A one-dimensional mixture of four Bose gases with contact repulsion

Spinless particles fill an infinite line, with ħ = 1, total density 1 and pair potentials λc δ(x − x′). We bound the ground-state energy per particle, E, at λ = 0.02, 0.2, 1 and 5.

Species | Density | Mass | c with A | c with B | c with C | c with D
A (boson) | 0.2 | 1 | 6 | 1 | 0 | 2
B (boson) | 0.1 | 1 | 1 | 6 | 1 | 0
C (boson) | 0.1 | 1 | 0 | 1 | 2 | 2
D (boson) | 0.6 | 1 | 2 | 0 | 2 | 4

Bounds on E and e(γ) are rounded outwards (lower ones down, upper ones up). Gaps come from the printed numbers.

A Lieb–Liniger gas of density n, inverse mass μ and coupling g has the energy density μn³e(γ)/2, with γ = g/(μn). Here e rises from γ at weak coupling to π²/3, and is enclosed from its integral equation, at the unrounded γ. The lowest state of any symmetry is bosonic, so this is a lower bound for any set of species that share μ and g. Split H into such pieces, where the μ's of those that hold a species add to at most its 1/mass, and the g's of those that hold a pair to at most its λc. The pieces' energies add to a lower bound.

λ | Piece | n | μ | g | γ | e(γ) ≥ | Energy
0.02 | AB | 0.3 | 0.17 | 0.02 | 0.392 | 0.2978 | 0.000683
0.02 | AD | 0.8 | 0.47 | 0.04 | 0.106 | 0.09238 | 0.011115
0.02 | CD | 0.7 | 0.529 | 0.04 | 0.108 | 0.09370 | 0.008501
0.02 | A | 0.2 | 0.36 | 0.06 | 0.833 | 0.5547 | 0.000799
0.02 | B | 0.1 | 0.83 | 0.1 | 1.20 | 0.7355 | 0.000305
So E ≥ 0.02140. Unused coupling: BC 0.02.
0.2 | AB | 0.3 | 0.22 | 0.2 | 3.03 | 1.359 | 0.00404
0.2 | AD | 0.8 | 0.51 | 0.4 | 0.980 | 0.6295 | 0.08219
0.2 | CD | 0.7 | 0.488 | 0.4 | 1.17 | 0.7201 | 0.06027
0.2 | A | 0.2 | 0.27 | 0.6 | 11.1 | 2.383 | 0.00257
0.2 | B | 0.1 | 0.78 | 1 | 12.8 | 2.477 | 0.00097
So E ≥ 0.1500. Unused coupling: BC 0.2.
1 | AB | 0.3 | 0.44 | 1 | 7.58 | 2.104 | 0.0125
1 | AD | 0.8 | 0.56 | 2 | 4.46 | 1.675 | 0.2401
1 | CD | 0.7 | 0.439 | 2 | 6.51 | 1.984 | 0.1494
1 | B | 0.1 | 0.56 | 5 | 89.3 | 3.147 | 0.0009
So E ≥ 0.402. Unused coupling: AA 3, BC 1.
5 | AB | 0.3 | 0.21 | 5 | 79.4 | 3.130 | 0.0089
5 | AD | 0.8 | 0.788 | 10 | 15.9 | 2.603 | 0.5251
5 | BC | 0.2 | 0.788 | 1.9 | 12.1 | 2.437 | 0.0077
5 | CD | 0.7 | 0.212 | 8.08 | 54.4 | 3.061 | 0.1113
5 | A | 0.2 | 0.002 | 15 | 37500 | 3.288 | 0.00003
5 | B | 0.1 | 0.002 | 23.1 | 116000 | 3.288 | 3×10⁻⁶
So E ≥ 0.653. Unused coupling: BC 3.1, CC 0.02, CD 1.92, DD 1.92.

From above, a group of species shares one Lieb–Liniger wavefunction, with μ averaged over its particles and g over its pairs. Groups that overlap are independent, and add the mean field λc n n′ for each two of their species. Separate domains divide the line; n is then the density inside one, and its energy is weighted by its share.

λ | Group | Domain (share) | n | μ | g | γ | e(γ) ≤ | Energy
0.02 | A | 1 (1) | 0.2 | 1 | 0.12 | 0.600 | 0.4259 | 0.001704
0.02 | B | 1 (1) | 0.1 | 1 | 0.12 | 1.20 | 0.7334 | 0.000367
0.02 | CD | 1 (1) | 0.7 | 1 | 17/245 | 0.0991 | 0.08652 | 0.014838
Mean field adds 0.005400, so E ≤ 0.02231.
0.2 | A | 1 (1) | 0.2 | 1 | 1.2 | 6.00 | 1.919 | 0.00768
0.2 | B | 1 (1) | 0.1 | 1 | 1.2 | 12.0 | 2.435 | 0.00122
0.2 | CD | 1 (1) | 0.7 | 1 | 34/49 | 0.991 | 0.6349 | 0.10889
Mean field adds 0.05400, so E ≤ 0.1718.
1 | A | 1 (0.27) | 20/27 | 1 | 6 | 8.10 | 2.156 | 0.1183
1 | C | 1 (0.27) | 10/27 | 1 | 2 | 5.40 | 1.833 | 0.0126
1 | B | 2 (0.73) | 10/73 | 1 | 6 | 43.8 | 3.010 | 0.0028
1 | D | 2 (0.73) | 60/73 | 1 | 4 | 4.87 | 1.747 | 0.3541
So E ≤ 0.488.
5 | A | 1 (0.26) | 10/13 | 1 | 30 | 39.0 | 2.9777 | 0.1762
5 | C | 1 (0.26) | 5/13 | 1 | 10 | 26.0 | 2.8394 | 0.0210
5 | B | 2 (0.74) | 5/37 | 1 | 30 | 222 | 3.2314 | 0.0030
5 | D | 2 (0.74) | 30/37 | 1 | 20 | 24.7 | 2.8181 | 0.5558
So E ≤ 0.756.

Method | λ = 0.02 | λ = 0.2 | λ = 1 | λ = 5
E ≥, pieces of one species (0.03 s per λ) | 0.01451 | 0.0952 | 0.230 | 0.332
E ≥, pieces of up to two species (0.08 s) | 0.02140 | 0.1500 | 0.402 | 0.653
E ≥, pieces of up to three species (0.08 s) | 0.02140 | 0.1500 | 0.402 | 0.653
E ≥, pieces of up to four species (0.08 s) | 0.02140 | 0.1500 | 0.402 | 0.653
E ≤, all independent | 0.02232 | 0.1733 | 0.621 | 2.283
E ≤, one group | 0.02306 | 0.1855 | 0.612 | 1.236
E ≤, all apart | 0.03781 | 0.2811 | 0.806 | 1.364
E ≤, best grouping | 0.02231 | 0.1718 | 0.488 | 0.756
best gap/upper bound | 4.1% | 13% | 18% | 14%